A lower bound worked in full for cyclic P₃⁻ with P1–P2 at 2.7 Å, (4e, 4o)

The model geometry is C2v, with these bond lengths in Å: P1–P2 2.46; P1–P3, P2–P3 2.07. From there P1–P2 is set to 2.7 Å, with the other exactly given coordinates fixed. H is the Coulomb Hamiltonian of 4 electrons in the 4 natural orbitals of a ¹A₁ CASSCF/cc-pVDZ solution, with 21 inner orbitals (10 a₁, 2 a₂, 2 b₁, 7 b₂) kept full.

Orbitals (C2v labels; main atomic weights):
1 (b₁): π(P–P); P1/P2 3p 55%, P3 3p 44%
2 (a₁): σ(P1–P2); P1/P2 3p 95%
3 (b₂): σ*(P1–P2); P1/P2 3p 96%
4 (b₁): π*(P2–P3, P1–P3); P3 3p 54%, P1/P2 3p 45%

With E_pq = Σ_σ a†_pσ a_qσ, and leaving out the constant energy of the nuclei and inner orbitals, H = Σ h_pq E_pq + ½ Σ (pq|rs)(E_pq E_rs − δ_qr E_ps). The integrals below, rounded to whole millihartrees (mEh), define this finite model, whose lower bounds say nothing about the continuum. Those not related to them by permutation symmetry are zero.
h₁₁ = −1003, h₂₂ = −919, h₃₃ = −756, h₄₄ = −768, h₁₄ = 19
(11|11) = 303, (22|22) = 306, (33|33) = 318, (44|44) = 311, (11|22) = 260, (11|33) = 258, (11|44) = 298, (22|33) = 307, (22|44) = 249, (33|44) = 249
(12|12) = 8, (13|13) = 7, (14|14) = 70, (23|23) = 104, (24|24) = 6, (34|34) = 6
(11|14) = 27, (12|24) = −6, (13|34) = −5, (14|22) = −24, (14|33) = −30, (14|44) = 44

Enclose its lowest singlet energy E by a trial state and a certificate short enough to check.

Energy bounds are rounded outwards (lower ones down, upper ones up), and floors on eigenvalues and the certificate's constant are rounded down. Gaps come from the printed energies.

The determinant Φ with occupations |2200⟩ has E₀ = 2h₁₁ + 2h₂₂ + (11|11) + (22|22) + 4(11|22) − 2(12|12) = −2211. These orthogonal functions have its spin:
E₃₂²Φ/2, with coupling to Φ (23|23) = 104, lies −2h₂₂ + 2h₃₃ − (22|22) + (33|33) − 4(11|22) + 4(11|33) + 2(12|12) − 2(13|13) = 332 above it
E₄₁²Φ/2, with coupling to Φ (14|14) = 70, lies −2h₁₁ + 2h₄₄ − (11|11) + (44|44) − 4(11|22) + 4(22|44) + 2(12|12) − 2(24|24) = 438 above it
E₃₁²E₄₂²Φ/4, with coupling to Φ 0
On Φ and these, H − E₀ has the lower triangle [0; 104, 332; 70, 0, 438; 0, 70, 104, 776]. The coefficients 1, −0.29, −0.16, 0.04 give E ≤ −2211 − 45.2996/1.1113 ≤ −2251.76. Full CI, which is numerically exact, gives E ≤ −2251.870, so the correlation energy E₀ − E is 40.870 mEh.

On 4 electrons, H is a sum over pairs of K = (h + h′)/3 + v, where h and h′ act on the pair's two electrons and v is their repulsion. A singlet has on average 3 singlet and 3 triplet pairs. Each costs at least K's lowest eigenvalue for its spin (the D condition). The normalized pair 11 has 2×(−1003)/3 + 303 = −365.7, and 12 has (−1003 − 919)/3 + 260 ± 8. Here are K's blocks, as rounded lower triangles, each with a floor on its eigenvalues that was proved by exact elimination.
Singlet 11, 14, 22, 33, 44: [−365.7; 47.1, −222.3; 8.0, −8.5, −306.7; 7.0, −7.1, 104.0, −186.0; 70.0, 71.2, 6.0, 6.0, −201.0] ≥ −394.9
Singlet 12, 24: [−372.7; −23.7, −307.3] ≥ −380.4
Singlet 13, 34: [−321.3; −28.7, −253.0] ≥ −331.8
Singlet 23: at least −147.4
Triplet 12, 24: [−388.7; 11.7, −319.3] ≥ −390.7
Triplet 13, 34: [−335.3; 18.7, −265.0] ≥ −340.0
Triplet 14: at least −362.4
Triplet 23: at least −355.4
So E ≥ −3×394.9 − 3×390.7 = −2356.8, a gap of 257% of the correlation energy.

Holes give the Q condition. The full shell has the Fock elements F₁₁ = −1003 + 303 + 2×260 − 8 + 2×258 − 7 + 2×298 − 70 = 847, F₂₂ = −919 + 306 + 2×260 − 8 + 2×307 − 104 + 2×249 − 6 = 901, F₃₃ = −756 + 318 + 2×258 − 7 + 2×307 − 104 + 2×249 − 6 = 1073, F₄₄ = −768 + 311 + 2×298 − 70 + 2×249 − 6 + 2×249 − 6 = 1053 and F₁₄ = −7, and the energy tr(h + F) = 428. Its 4 holes have −F for h and the same repulsion, and form 3 singlet and 3 triplet pairs.
Singlet 11, 14, 22, 33, 44: [−261.7; 41.5, −265.3; 8.0, −8.5, −294.7; 7.0, −7.1, 104.0, −397.3; 70.0, 65.5, 6.0, 6.0, −391.0] ≥ −462.2
Singlet 12, 24: [−314.7; −27.7, −396.3] ≥ −404.9
Singlet 13, 34: [−375.0; −32.7, −453.7] ≥ −465.6
Singlet 23: −247.0
Triplet 12, 24: [−330.7; 15.7, −408.3] ≥ −411.4
Triplet 13, 34: [−389.0; 22.7, −465.7] ≥ −472.0
Triplet 14: at least −405.4
Triplet 23: −455.0
So E ≥ 428 − 3×465.6 − 3×472.0 = −2384.8, a gap of 325%.

Subtracting squares first does better. Let γ_pq = ⟨E_pq⟩ and Γ_pq,rs = Σ_στ ⟨a†_pσ a†_qτ a_sτ a_rσ⟩ = Γ_qp,sr = Γ_rs,pq in a real state, so that ⟨H⟩ = Σ h_pq γ_pq + ½ Σ (pr|qs) Γ_pq,rs. ‖B‖² is ⟨B†B⟩ summed over any spin components, P†_pq = a†_p↑a†_q↓ + a†_q↑a†_p↓ (one term if p = q), and σ_pq = a†_p σ a_q with Pauli's matrices.
s₁ = ‖σ₄₄ + 0.83σ₁₁‖² = 2.0667γ₁₁ + 3γ₄₄ − 2.0667Γ₁₁,₁₁ − 1.66Γ₁₄,₁₄ − 3.32Γ₁₄,₄₁ − 3Γ₄₄,₄₄
s₂ = ‖P†₁₁ + 0.57P†₁₄ + 0.15P†₄₄ − 0.12P†₂₂‖² = 1.6867 − 1.3249γ₁₁ − 0.0144γ₂₂ − 0.3474γ₄₄ − 1.311γ₁₄ + 0.5Γ₁₁,₁₁ + 0.3249Γ₁₄,₁₄ + 0.3249Γ₁₄,₄₁ + 0.0072Γ₂₂,₂₂ + 0.01125Γ₄₄,₄₄ + 1.14Γ₁₁,₁₄ − 0.12Γ₁₁,₂₂ + 0.15Γ₁₁,₄₄ − 0.1368Γ₁₄,₂₂ + 0.171Γ₁₄,₄₄ − 0.018Γ₂₂,₄₄
s₃ = ‖σ₃₃ + 0.18σ₁₄‖² = 3γ₃₃ + 0.0972γ₄₄ − 0.0648Γ₁₄,₁₄ − 0.0324Γ₁₄,₄₁ − 3Γ₃₃,₃₃ − 0.72Γ₁₃,₃₄ − 0.36Γ₁₃,₄₃
s₄ = ‖E₁₄ + 0.16E₄₁ − 0.03E₃₃‖² = 0.0256γ₁₁ + 0.0009γ₃₃ + γ₄₄ + 1.0256Γ₁₄,₄₁ + 0.0009Γ₃₃,₃₃ + 0.32Γ₁₁,₄₄ − 0.0696Γ₁₃,₄₃
s₅ = ‖P†₂₂ + 0.29P†₃₃ + 0.11P†₁₁ + 0.03P†₄₄‖² = 1.0971 − 0.0121γ₁₁ − γ₂₂ − 0.0841γ₃₃ − 0.0009γ₄₄ + 0.00605Γ₁₁,₁₁ + 0.5Γ₂₂,₂₂ + 0.04205Γ₃₃,₃₃ + 0.00045Γ₄₄,₄₄ + 0.11Γ₁₁,₂₂ + 0.0319Γ₁₁,₃₃ + 0.0033Γ₁₁,₄₄ + 0.29Γ₂₂,₃₃ + 0.03Γ₂₂,₄₄ + 0.0087Γ₃₃,₄₄
s₆ = ‖σ₂₂ + 0.21σ₁₄‖² = 3γ₂₂ + 0.1323γ₄₄ − 0.0882Γ₁₄,₁₄ − 0.0441Γ₁₄,₄₁ − 3Γ₂₂,₂₂ − 0.84Γ₁₂,₂₄ − 0.42Γ₁₂,₄₂
s₇ = ‖P†₁₁ + 0.16P†₄₄ − 0.11P†₂₂ − 0.02P†₃₃‖² = 1.0381 − γ₁₁ − 0.0121γ₂₂ − 0.0004γ₃₃ − 0.0256γ₄₄ + 0.5Γ₁₁,₁₁ + 0.00605Γ₂₂,₂₂ + 0.0002Γ₃₃,₃₃ + 0.0128Γ₄₄,₄₄ − 0.11Γ₁₁,₂₂ − 0.02Γ₁₁,₃₃ + 0.16Γ₁₁,₄₄ + 0.0022Γ₂₂,₃₃ − 0.0176Γ₂₂,₄₄ − 0.0032Γ₃₃,₄₄
s₈ = ‖P†₁₄ − 0.57P†₁₁ − 0.14P†₂₂ − 0.1P†₄₄‖² = 2.3545 − 1.3249γ₁₁ − 0.0196γ₂₂ − 1.01γ₄₄ + 1.34γ₁₄ + 0.16245Γ₁₁,₁₁ + Γ₁₄,₁₄ + Γ₁₄,₄₁ + 0.0098Γ₂₂,₂₂ + 0.005Γ₄₄,₄₄ − 1.14Γ₁₁,₁₄ + 0.0798Γ₁₁,₂₂ + 0.057Γ₁₁,₄₄ − 0.28Γ₁₄,₂₂ − 0.2Γ₁₄,₄₄ + 0.014Γ₂₂,₄₄

In ⟨H⟩ − 23.6s₁ − 69s₂ − 19.4s₃ − 92.3s₄ − 148s₅ − 13.9s₆ − 11s₇ − s₈, these coefficients change:
constant: −1.6867×69 − 1.0971×148 − 1.0381×11 − 2.3545×1 ≥ −292.53
γ₁₁: −1003 − 2.0667×23.6 + 1.3249×69 − 0.0256×92.3 + 0.0121×148 + 11 + 1.3249×1 ≈ −948.6
γ₂₂: −919 + 0.0144×69 + 148 − 3×13.9 + 0.0121×11 + 0.0196×1 ≈ −811.55
γ₃₃: −756 − 3×19.4 − 0.0009×92.3 + 0.0841×148 + 0.0004×11 ≈ −801.83
γ₄₄: −768 − 3×23.6 + 0.3474×69 − 0.0972×19.4 − 92.3 + 0.0009×148 − 0.1323×13.9 + 0.0256×11 + 1.01×1 ≈ −909.43
γ₁₄: 38 + 1.311×69 − 1.34×1 ≈ 127.12
Γ₁₁,₁₁: 151.5 + 2.0667×23.6 − 0.5×69 − 0.00605×148 − 0.5×11 − 0.16245×1 ≈ 159.22
Γ₁₄,₁₄: 298 + 1.66×23.6 − 0.3249×69 + 0.0648×19.4 + 0.0882×13.9 − 1 ≈ 316.24
Γ₁₄,₄₁: 70 + 3.32×23.6 − 0.3249×69 + 0.0324×19.4 − 1.0256×92.3 + 0.0441×13.9 − 1 ≈ 31.51
Γ₂₂,₂₂: 153 − 0.0072×69 − 0.5×148 + 3×13.9 − 0.00605×11 − 0.0098×1 ≈ 120.13
Γ₃₃,₃₃: 159 + 3×19.4 − 0.0009×92.3 − 0.04205×148 − 0.0002×11 ≈ 210.89
Γ₄₄,₄₄: 155.5 + 3×23.6 − 0.01125×69 − 0.00045×148 − 0.0128×11 − 0.005×1 ≈ 225.31
Γ₁₁,₁₄: 54 − 1.14×69 + 1.14×1 = −23.52
Γ₁₁,₂₂: 8 + 0.12×69 − 0.11×148 + 0.11×11 − 0.0798×1 ≈ 1.13
Γ₁₁,₃₃: 7 − 0.0319×148 + 0.02×11 ≈ 2.5
Γ₁₁,₄₄: 70 − 0.15×69 − 0.32×92.3 − 0.0033×148 − 0.16×11 − 0.057×1 ≈ 27.81
Γ₁₂,₂₄: −12 + 0.84×13.9 ≈ −0.32
Γ₁₂,₄₂: −48 + 0.42×13.9 ≈ −42.16
Γ₁₃,₃₄: −10 + 0.72×19.4 ≈ 3.97
Γ₁₃,₄₃: −60 + 0.36×19.4 + 0.0696×92.3 ≈ −46.59
Γ₁₄,₂₂: −12 + 0.1368×69 + 0.28×1 ≈ −2.28
Γ₁₄,₄₄: 88 − 0.171×69 + 0.2×1 ≈ 76.4
Γ₂₂,₃₃: 104 − 0.29×148 − 0.0022×11 ≈ 61.06
Γ₂₂,₄₄: 6 + 0.018×69 − 0.03×148 + 0.0176×11 − 0.014×1 ≈ 2.98
Γ₃₃,₄₄: 6 − 0.0087×148 + 0.0032×11 ≈ 4.75
Sharing each, unrounded, among its equal moments gives new integrals, and a new K.
Singlet 11, 14, 22, 33, 44: [−313.97; 13.33, −271.59; 1.13, −1.61, −300.78; 2.50, −7.07, 61.06, −112.77; 27.81, 83.99, 2.98, 4.75, −155.66] ≥ −318.97
Singlet 12, 24: [−318.72; −0.06, −318.66] ≥ −318.76
Singlet 13, 34: [−318.48; −0.13, −315.42] ≥ −318.49
Singlet 23: at least −126.80
Triplet 12, 24: [−334.72; −0.27, −330.66] ≥ −334.74
Triplet 13, 34: [−332.48; 4.09, −327.42] ≥ −334.77
Triplet 14: at least −334.62
Triplet 23: at least −334.80
So E ≥ −292.53 − 3×318.97 − 3×334.80 = −2253.84, a gap of 4.8%, and with the short trial state −2253.84 ≤ E ≤ −2251.76.

What each square buys, with the weights optimized afresh each time:
square | E ≥ with those up to it | E ≥ with all but it
s₁ | −2330.2 | −2343.2
s₂ | −2311.3 | −2288.2
s₃ | −2296.7 | −2264.1
s₄ | −2295.4 | −2292.2
s₅ | −2276.5 | −2295.4
s₆ | −2255.1 | −2276.5
s₇ | −2253.5 | −2255.1
s₈ | −2253.3 | −2253.5

A semidefinite program over all squares of aa, a†a† and a†a (DQG) certifies −2251.977 (a gap of 0.26%, in 0.02 s). Adding T1 and T2′, the sums of two squares of cubic operators whose three-electron terms cancel, gives −2251.871 (within 0.002 mEh).